An exciton moving across a magnetic field

An electron and a hole with mass ratio m_h/m_e = 1.5 have pseudomomentum K = 0.5 across a field B = 1, which puts their guiding centres K/B = 0.5 apart. In units with reduced mass and Coulomb coupling 1, their relative motion has H = ½(p + A)² + 0.12(x − 0.5)² + 0.12y² − 1/r, with A = (−0.1y, 0.1x, 0). Enclose E, the second level with even parity under z → −z, in the 3D continuum.

Bounds, including intermediate ones, are rounded outwards (lower ones down, upper ones up). Gaps and percentages come from the printed numbers.

Expanded, H = H₀ − 1/r with H₀ = ½p² + 0.125ρ² − 0.12x + 0.1L_z + 0.03, where ρ² = x² + y². Its normal modes have Ω⁴ − 0.52Ω² + 0.0576 = 0, or Ω = 0.4 and 0.6, and motion along z is free. So its spectrum in the sector starts at E₀ = 0.5.

Giving 0.28p² to the attraction puts its level n = 2 at −0.125/0.56. Then H₀ − 0.28p² has Ω⁴ − 0.24Ω² + 0.01 = 0, or Ω = 0.23166 and 0.43166; and a classical minimum of −0.00168, so it's at least 0.3299. Together, E ≥ 0.1066.

To prove E ≥ ε, show that H − ε has at most one negative eigenvalue. For a share t of the kinetic energy, write H − ε = [t(p² + λ²)/2 − 1/r] + W. The bracket is diagonal in the Sturmians, which are Coulomb functions with the common exponent λ and ⟨1/r⟩ = 1. Its entries are tλn − 1, with n = radial nodes + ℓ + 1, so only the first few are negative. If W ≥ 0, then W ≥ WP(PWP)⁻¹PW for any projector P (Aronszajn), and with P on a few Sturmians that leaves a finite matrix.

Now P takes all Sturmians with n ≤ N. The upper bound is Rayleigh–Ritz's in the same shells, with its own λ, and both are checked in interval arithmetic.
N | functions | λ | t | lower | upper | gap/binding | seconds, given λ
2 | 4 | 1.3 | 0.29 | 0.17 | 0.57 | 2.5 | 0.02
3 | 10 | 1 | 0.35 | 0.22 | 0.50 | 1.7 | 0.02
5 | 35 | 1.5 | 0.14 | 0.305 | 0.398 | 0.58 | 0.03
7 | 84 | 1.2 | 0.18 | 0.322 | 0.362 | 0.25 | 0.07
10 | 220 | 1.5 | 0.121 | 0.3310 | 0.3444 | 0.083 | 0.5
14 | 560 | 1.5 | 0.118 | 0.3357 | 0.3388 | 0.019 | 5
The binding energy obeys 0.1612 ≤ E₀ − E ≤ 0.1643, and relative gaps use its lower end. The earlier lower bound falls short of the best upper one by 144% (shared kinetic energy).

Keeping only the lowest angular momenta, at N = 10 and the same λ, with t searched afresh:
max ℓ | its weight in ψ at N = 14 (uncertified) | lower | upper
0 | 0.2689 | 0.02 | 0.81
1 | 0.0477 | 0.17 | 0.49
2 | 0.4269 | 0.249 | 0.46
3 | 0.0321 | 0.303 | 0.423
4 | 0.1483 | 0.319 | 0.388

The best Ritz function's moments (uncertified) are ⟨1/r⟩ ≈ 0.315, ⟨x²⟩ ≈ 1.29, ⟨y²⟩ ≈ 0.981, ⟨z²⟩ ≈ 20.8, ⟨x⟩ ≈ 0.532 and ⟨L_z⟩ ≈ −0.0651.

Other levels, bounded the same way:
sector | level | lower | upper | level − E ≥ | ≤
odd in z | 1 | 0.24566 | 0.24611 | −0.09314 | −0.08959
even in z | 1 | −0.30996 | −0.30993 | −0.64876 | −0.64563

Varying K/B, which leaves E₀ the same:
K/B | binding at least | at most
0.05 | 0.1571 | 0.1638
0.3 | 0.1580 | 0.1649
0.5 | 0.1612 | 0.1643
0.65 | 0.1609 | 0.1668